Casimir bounds for V₁₁ as an elongated pentagonal pyramid

Sites 1…10 are V⁴⁺ (s = 1/2); site 11 is V³⁺ (s = 1). H = Σ J Sᵢ·Sⱼ over 20 bonds (model values, cm⁻¹):
J = 40 on 1–2, 1–5, 1–6, 2–3, 2–7, 3–4, 3–8, 4–5, 4–9, 5–10, 6–7, 6–10, 7–8, 8–9, 9–10
J = 20 on 1–11, 2–11, 3–11, 4–11, 5–11
Bound E₀, the lowest of its 3072 energies, by splitting H into solvable pieces.

Bounds are rounded outwards (lower ones down, upper ones up). Gaps, the slack and its shares come from the printed numbers.

If H is a sum of pieces, E₀ is at least the sum of their lowest eigenvalues. S(A) sums the spins on the sites A, so S(A)² = Σ s(s+1) + 2Σ Sᵢ·Sⱼ. Two such spins of sizes a and b, coupled to c (written a ⊗ b → c), have S(A)·S(B) = [c(c+1) − a(a+1) − b(b+1)]/2. Images are under the 10 symmetries generated by (2 5)(3 4)(7 10)(8 9) and (1 2 3 4 5)(6 7 8 9 10).

Minimizing each bond, E₀ ≥ −15×40×(1/2)×(1/2 + 1) − 5×20×(1/2)×(1 + 1) = −550. That would need S₁·S(2,5,6,11) = −3×0.75 − 1 = −3.25, below its minimum −1.75.

A star is a site with some of its neighbours. A linear program shares the couplings among stars:
  20 S₁·S(2,5,6,11) ≥ −20×(1/2)×(5/2 + 1) = −35; likewise S₂·S(1,3,7,11), S₃·S(2,4,8,11), S₄·S(3,5,9,11) and S₅·S(1,4,10,11)
  20 S₆·S(1,7,10) ≥ −20×(1/2)×(3/2 + 1) = −25; likewise S₇·S(2,6,8), S₈·S(3,7,9), S₉·S(4,8,10) and S₁₀·S(5,6,9)
Pairs in several pieces get their full J: 2×20 = 40 on 1–2, 1–6, 6–7 (and pairs equivalent by symmetry). So E₀ ≥ −5×35 − 5×25 = −300. Triangles such as S(1,2,11)² gain nothing. Bicliques such as S(1,3)·S(2,11) gain nothing.

S(A)², S(B)² and S(A)·S(B) commute, so mixed pieces are solvable too, bonded or not:
  0.8 S(1,7)·S(2,5,6,8) − 4.3 S(1,7)² + 0.2 S(2,5,6,8)² is least at 1 ⊗ 2 → 1: 0.8×(−3) − 4.3×2 + 0.2×6 = −9.8 [10 images]
  14.1 S₁·S(2,5,6,11) + 1.4 S(2,5,6,11)² is least at 1/2 ⊗ 5/2 → 2: 14.1×(−1.75) + 1.4×8.75 = −12.425 [5 images]
  −0.8 S(1,2)·S(3,4,8) + 0.2 S(1,2)² + 0.3 S(3,4,8)² is least at 1 ⊗ 1/2 → 3/2: −0.8×0.5 + 0.2×2 + 0.3×0.75 = 0.225 [10 images]
  −0.9 S(1,11)·S(6,7,10) + 0.15 S(1,11)² + 0.75 S(6,7,10)² is least at 3/2 ⊗ 1/2 → 2: −0.9×0.75 + 0.15×3.75 + 0.75×0.75 = 0.45 [5 images]
  −1.2 S(6,7)·S(3,8,9) + 0.3 S(6,7)² + 0.4 S(3,8,9)² is least at 1 ⊗ 3/2 → 5/2: −1.2×1.5 + 0.3×2 + 0.4×3.75 = 0.3 [10 images]
  4.1 S₁·S(2,5,6) + 0.6 S(2,5,6)² is least at 1/2 ⊗ 3/2 → 1: 4.1×(−1.25) + 0.6×3.75 = −2.875 [5 images]
  16.7 S₆·S(1,7,10) + 2.45 S(1,7,10)² is least at 1/2 ⊗ 3/2 → 1: 16.7×(−1.25) + 2.45×3.75 = −11.6875 [5 images]
  −0.1 S₆·S₁₁ ≥ −0.1×(1/2)×1 = −0.05; likewise S₇·S₁₁, S₈·S₁₁, S₉·S₁₁ and S₁₀·S₁₁
Pairs in several pieces get their full J: 2×14.1 + 2×4.1 + 4×0.8 + 2×0.6 + 2×0.4 − 2×0.8 = 40 on 1–2; 2.8 + 1.2 + 2×0.4 − 6×0.8 = 0 on 1–3; 16.7 + 14.1 + 4.1 + 6×0.8 + 2×0.6 − 0.9 = 40 on 1–6; 4.9 + 2.8 + 1.2 + 0.8 + 0.6 + 3×0.4 − 0.8 − 0.9 − 1.2 − 8.6 = 0 on 1–7; 2×0.8 + 0.4 − 0.8 − 1.2 = 0 on 1–8; 14.1 + 2×2.8 + 0.3 = 20 on 1–11; 2×16.7 + 2×1.5 + 6×0.8 + 2×0.6 − 2×1.2 = 40 on 6–7; 4.9 + 1.5 + 2×0.4 − 6×1.2 = 0 on 6–8; 2.8 − 0.1 − 3×0.9 = 0 on 6–11 (and pairs equivalent by symmetry). Subtract the squares' s(s+1) terms, 31.75×0.75 + 7.75×2 = 39.3125. So E₀ ≥ −10×9.8 − 5×12.425 + 10×0.225 + 5×0.45 + 10×0.3 − 5×2.875 − 5×11.6875 − 5×0.05 − 39.3125 = −265.

Any state's mean energy bounds E₀ from above. A collinear state with 2, 4, 5, 6, 8 down frustrates 1–11, 3–11, 4–5, 9–10 and gives −16×10 + 4×10 = −120. In a coupled state Sᵢ acts as gᵢS(A) (projection theorem), with g = 1 at first. Joining A to B adds the energy K times the product S(A)·S(B), where K = Σ J gᵢgⱼ over the bonds between them:
  Align S(1,7,10) to 3/2: g = 1/3.
  Align S(2,5) to 1: g = 1/2.
  Align S(3,9) to 1: g = 1/2.
  Align S(4,8) to 1: g = 1/2.
  S(3,9) with S(4,8), 1 ⊗ 1 → 0: product (0 − 2 − 2)/2 = −2, K = 4×40×(1/2)×(1/2) = 40, energy −80.
  S(1,7,10) with S₆, 3/2 ⊗ 1/2 → 1: product (2 − 3.75 − 0.75)/2 = −1.25, K = 3×40×(1/3) = 40, energy −50; g scales by (3.75 − 1.25)/2 = 5/4 and −1/4.
  S(1,6,7,10) with S₁₁, 1 ⊗ 1 → 2: product (6 − 2 − 2)/2 = 1, K = 20×(5/12) = 25/3, energy 25/3; g scales by 1/2 and 1/2.
  S(1,6,7,10,11) with S(2,5), 2 ⊗ 1 → 1: product (2 − 6 − 2)/2 = −3, K = 4×40×(5/24)×(1/2) + 2×20×(1/2)×(1/2) = 80/3, energy −80.
So E₀ ≤ −2×80 − 50 + 25/3 = −605/3, with S = 1 carried by S(1,2,5,6,7,10,11).

method | certified E₀ | relative gap to −230.59
20 bonds | ≥ −550.00 | 139%
+ 101 stars | ≥ −300.00 | 30%
+ 5 triangles | ≥ −300.00 | 30%
+ 10 bicliques | ≥ −300.00 | 30%
55 pieces as above | ≥ −265.00 | 15%
best mixed pieces found on pairs, ≤ 6 connected sites, stars or bicliques (0.1 s) | ≥ −264.20 | 15%
SDP, ⟨O†O⟩ ≥ 0 for O linear in the spins (9 moments, <0.1 s) | ≥ −404.05 | 75%
SDP, O quadratic (130 moments, 0.1 s) | ≥ −237.52 | 3.0%
collinear | ≤ −120.00 | 48%
coupled | ≤ −201.66 | 13%
diagonalization (blocks ≤ 207, <0.1 s) | −230.60 to −230.59 | 0

Uncertified ⟨Sᵢ·Sⱼ⟩, averaged over images, in the ground state (coupled state in brackets): −0.301 (−0.225) on 1–2, −0.499 (−0.408) on 1–6, −0.105 (−0.217) on 1–11, −0.301 (−0.267) on 6–7. The last split's slack, −230.59 + 265 = 34.41, divides among its pieces by how far their means in that state (from unrounded correlations) exceed their minima:
piece | mean | minimum | share with images
14.1 S₁·S(2,5,6,11) + 1.4 S(2,5,6,11)² | −10.16 | −12.425 | 33%
0.8 S(1,7)·S(2,5,6,8) − 4.3 S(1,7)² + 0.2 S(2,5,6,8)² | −9.06 | −9.8 | 22%
16.7 S₆·S(1,7,10) + 2.45 S(1,7,10)² | −10.73 | −11.6875 | 14%
−1.2 S(6,7)·S(3,8,9) + 0.3 S(6,7)² + 0.4 S(3,8,9)² | 0.66 | 0.3 | 10%
−0.9 S(1,11)·S(6,7,10) + 0.15 S(1,11)² + 0.75 S(6,7,10)² | 1.14 | 0.45 | 10%
−0.8 S(1,2)·S(3,4,8) + 0.2 S(1,2)² + 0.3 S(3,4,8)² | 0.48 | 0.225 | 7%
4.1 S₁·S(2,5,6) + 0.6 S(2,5,6)² | −2.64 | −2.875 | 3%
−0.1 S₆·S₁₁ | −0.01 | −0.05 | 1%

Diagonalization finds S = 1 for the ground state. It puts other total spins, led by 0, above −216.20, so at least 14.39 cm⁻¹ higher.